Quantum bond vibrations in an acyclic C₁₄H₁₆ skeleton

In a Su–Schrieffer–Heeger model without Coulomb terms, 14 π electrons in all, each of spin ½, move on 14 carbon atoms, bonded along 1–2–3–4–5–6–7–8–9–10, 5–14, 6–11–12–13. The one-electron matrix h has −t on each of the 13 bonds, and each t is the coordinate of its own untruncated oscillator, with the potential (t − 1)²/κ and the quantum ω. In units of an unstrained bond's hopping, κ = 0.8 and ω = 0.2. Enclose the ground energy E, counted from the free oscillators' zero-point energy.

Bounds are rounded outwards (lower ones down, upper ones up), and both terms of a bond's energy are rounded so as to lower it. The tables' gaps come from the printed numbers.

At t = 1, det(x + h) = x¹⁴ − 13x¹² + 64x¹⁰ − 151x⁸ + 176x⁶ − 93x⁴ + 18x² − 1. The occupied Hückel levels are −2.184, −1.720, −1.544, −1.325, −0.903, −0.473, −0.305, which before rounding give −16.907. A Lewis structure that doubles 1–2, 3–4, 5–14, 6–11, 7–8, 9–10, 12–13, at t = 1.8, gives E ≤ −7·2.8 = −19.6.

At any geometry the electrons' energy is at least −tr|X|, with X = h − μ, and tr|X| ≤ tr(A + XA⁻¹X)/2 for every matrix A > 0. That is quadratic in the t's, so H lies above a set of softened harmonic oscillators. For μ = 0 and a diagonal A, each atom adds −A/2. A bond gains −ct², with c the mean of 1/A on its two atoms, and its ground energy is −c/(1 − κc) + (ω/2)(√(1 − κc) − 1).
A = 2.2, as in McClelland's bound, gives E ≥ −14·1.1 − 13(0.7143 + 0.0203) = −24.9498. Better, take A = 1.7 on the four atoms with one bond, 2.2 on the eight atoms with two bonds and 2.6 on the two atoms with three bonds:
three bonds of type 1–2: c = 195/374, 1 − κc = 109/187, energy −0.8945 − 0.0237
one bond of type 1–3: c = 215/442, 1 − κc = 135/221, energy −0.7963 − 0.0219
five bonds of type 2–2: c = 5/11, 1 − κc = 7/11, energy −0.7143 − 0.0203
three bonds of type 2–3: c = 60/143, 1 − κc = 95/143, energy −0.6316 − 0.0185
one bond of type 3–3: c = 5/13, 1 − κc = 9/13, energy −0.5556 − 0.0168
So E ≥ −(4·1.7 + 8·2.2 + 2·2.6)/2 − 3·0.9182 − 1·0.8182 − 5·0.7346 − 3·0.6501 − 1·0.5724 = −24.5685.

From above, relaxing the bonds to t = 1 + κp, with p the bond order, moves the levels to −3.15, −2.62, −2.37, −2.05, −1.52, −0.99, −0.69, at an elastic cost of 5.016. From the unrounded levels, that determinant gives E ≤ −21.783, and mixing in states with one phonon and one electron–hole pair gives E ≤ −21.854 (30 ms). The unrounded levels' HOMO–LUMO gap goes from 0.610 to 1.387. The tables give upper minus lower bound relative to the upper bound's gain over Hückel, here 4.947. The choice A = |X|, with μ at the Fermi level, makes the inequality exact at one geometry. At the relaxed one its diagonal is 1.62, 2.09, 1.97, 1.94, 2.34, 2.23, 1.95, 1.94, 2.10, 1.60, 1.85, 2.11, 1.58, 1.48. The first two rows are worked above, and each later bound is a separate certificate with a full matrix A.
A | E ≥ | gap
a number | −24.9498 | 63%
by number of bonds | −24.5685 | 55%
|X| with every t ≈ 1.52 | −25.831 | 80%
|X| at the relaxed geometry | −22.191 | 6.8%
optimized (8 ms) | −22.182 | 6.6%

At the relaxed geometry the comparison potential touches the true one and is convex, so for classical nuclei that geometry is the global minimum (to 10⁻⁶ in energy). The optimized A leaves frequencies of 0.55, 0.59, 0.59, 0.62, 0.63, 0.67, 0.69, 0.74, 0.77, 0.80, 0.80, 0.81, 0.83 times ω. Against the determinant it loses 0.399, 2.0% of that in the potential's minimum and 98.0% in zero-point energy, while the phonon admixture gains 0.071. Uncertified:
bonds | Hückel p | relaxed t | mean t in the lower bound
1–2 | 0.87 | 1.74 | 1.73
2–3 | 0.48 | 1.30 | 1.31
3–4, 5–14 | 0.80 | 1.70 | 1.68
4–5 | 0.44 | 1.28 | 1.29
5–6 | 0.39 | 1.26 | 1.27
6–7 | 0.48 | 1.31 | 1.33
6–11 | 0.70 | 1.64 | 1.60
7–8 | 0.77 | 1.69 | 1.66
8–9 | 0.49 | 1.30 | 1.32
9–10 | 0.87 | 1.74 | 1.72
11–12 | 0.51 | 1.32 | 1.34
12–13 | 0.85 | 1.73 | 1.71

one change | range of relaxed t | E ≥, relaxed A | E ≥, optimized A | E ≤ | gap
ω = 0.03 | as above | −21.845 | −21.845 | −21.795 | 1.0%
ω = 0.3 | as above | −22.394 | −22.376 | −21.886 | 9.8%
ω = 0.5 | as above | −22.801 | −22.752 | −21.943 | 16%
ω = 1 | as above | −23.818 | −23.641 | −22.061 | 31%
κ = 0.1 | 1.04 to 1.09 | −17.573 | −17.573 | −17.514 | 9.7%
κ = 0.2 | 1.07 to 1.18 | −18.236 | −18.234 | −18.124 | 9.0%
κ = 0.3 | 1.11 to 1.27 | −18.897 | −18.893 | −18.737 | 8.5%
κ = 1.2 | 1.35 to 2.13 | −24.836 | −24.827 | −24.407 | 5.6%
κ = 1.5 | 1.41 to 2.43 | −26.832 | −26.823 | −26.352 | 5.0%